An exciton in a polarizable monolayer in a magnetic field

The Rytova–Keldysh attraction with screening length r₀ = 10 is v = ∫₀^∞ e^(−t) dt/√(r² + 100t²). In excitonic units the relative motion in the continuum plane has H = −½∇² + V, with V = −v + 0.0002r² for equal masses and zero pseudomomentum in a field B = 0.04. Enclose E, the lowest level with angular momentum m = 0.

Bounds are rounded outwards (lower ones down, upper ones up), and coefficients so as to lower each tangent and raise the parabola. Gaps and percentages come from the printed numbers.

Near 0, v ≈ 0.1 ln(11.23/r) + 0.01r, and far out v ≈ 1/r − 100/r³. Since V ≥ −1/r, the Coulomb level with no nodes, n = 1/2, gives E ≥ −1²/(2·0.5²) = −2. V is convex in 1/r, so it lies above its tangent at r = 1.6, −0.1202 − 0.1413/r. Hence E ≥ −0.1202 − 0.1413²/(2·0.5²) ≥ −0.1602. V is concave in r², so it lies below the parabola −0.1827 + 0.003319r² that touches at r = 3.5. Its frequency is ω = √0.006638, so E ≤ −0.1827 + ω ≤ −0.1012.

The positive function ψ = (r + 2.5)^(1.1) exp(−0.499r) has
  Hψ/ψ = V − 0.1245005 + 0.0295/r + 0.7689/(r + 2.5) − 0.055/(r + 2.5)².
Interval arithmetic shows that this exceeds −0.1319 everywhere, so by Barta's theorem E does too.
Some values, each from the unrounded v:
r | r·v | V | tangent | parabola | Hψ/ψ
0.09 | 0.0435 | −0.484 | −1.69 | −0.183 | 0.00842
0.3 | 0.110 | −0.365 | −0.591 | −0.182 | −0.124
0.8 | 0.217 | −0.271 | −0.297 | −0.181 | −0.131
2 | 0.379 | −0.189 | −0.191 | −0.169 | −0.131
3 | 0.470 | −0.155 | −0.167 | −0.153 | −0.131
5 | 0.592 | −0.113 | −0.148 | −0.0997 | −0.131
8 | 0.705 | −0.0753 | −0.138 | 0.0297 | −0.123
20 | 0.881 | 0.0359 | −0.127 | 1.14 | −0.0530

Temple's E ≥ ⟨H⟩ − variance/(ρ − ⟨H⟩) needs a floor ρ under all but one level of m = 0. The tangent at r = 5.2, with n = 3/2, gives −0.0307 − 0.4144²/(2·1.5²) ≥ −0.0689. That is used as ρ. The trial φ = (1 + 0.5r)exp(−0.5r) has Hφ = (0.25 − 0.0625r)exp(−0.5r) + Vφ, so ⟨H⟩ ≈ 0.04167 − 0.17392 + 0.00267 = −0.12958, the first term being kinetic, with variance 7.88e-5. Subtracting 7.88e-5/0.0607 gives E ≥ −0.1309.

Lehmann's and Ritz's bounds from (1 + αr)exp(−αr), with a geometric sequence of α chosen afresh in each row. The moments (uncertified) are Ritz's, and the variance is that of the mixture with the highest Temple bound. Gaps are relative to the last ⟨v⟩.
functions | first α | ratio | ⟨r⟩ | ⟨v⟩ | variance | lower | upper | gap/⟨v⟩ | seconds, given the α
1 | 0.5 | – | 3.11 | 0.174 | 7.9e-5 | −0.1309 | −0.1295 | 0.0080 | 0.03
2 | 0.46 | 3 | 3.29 | 0.171 | 5.7e-5 | −0.13014 | −0.12922 | 0.0053 | 0.02
3 | 0.54 | 1.5 | 3.07 | 0.175 | 1.4e-5 | −0.12986 | −0.12962 | 0.0014 | 0.02
5 | 0.5 | 2 | 3.10 | 0.174 | 3.6e-6 | −0.129658 | −0.129600 | 3.3e-4 | 0.03
8 | 0.6 | 1.3 | 3.08 | 0.175 | 1.1e-6 | −0.129645 | −0.129626 | 1.1e-4 | 0.04
12 | 0.6 | 1.3 | 3.08 | 0.175 | 1.2e-7 | −0.1296285 | −0.1296264 | 1.2e-5 | 0.06
17 | 0.1 | 1.5 | 3.08 | 0.175 | 1.0e-8 | −0.12962668 | −0.12962651 | 9.7e-7 | 0.07

So −0.12962668 ≤ E ≤ −0.12962651. Half of the variance comes from r < 0.14 with one function, and from r < 3.0 with 17. Relative to ⟨v⟩, the earlier lower bounds fall short of the best upper one by 1070% (Coulomb), 17% (tangent) and 1.3% (Barta).

Varying B:
B | tangent | parabola | lower | upper
0.014 | −0.1605 | −0.1034 | −0.13199 | −0.13198
0.028 | −0.1603 | −0.1024 | −0.13098 | −0.13097
0.04 | −0.1602 | −0.1012 | −0.12963 | −0.12962
0.056 | −0.1596 | −0.0989 | −0.12724 | −0.12722
0.112 | −0.1563 | −0.0867 | −0.11486 | −0.11484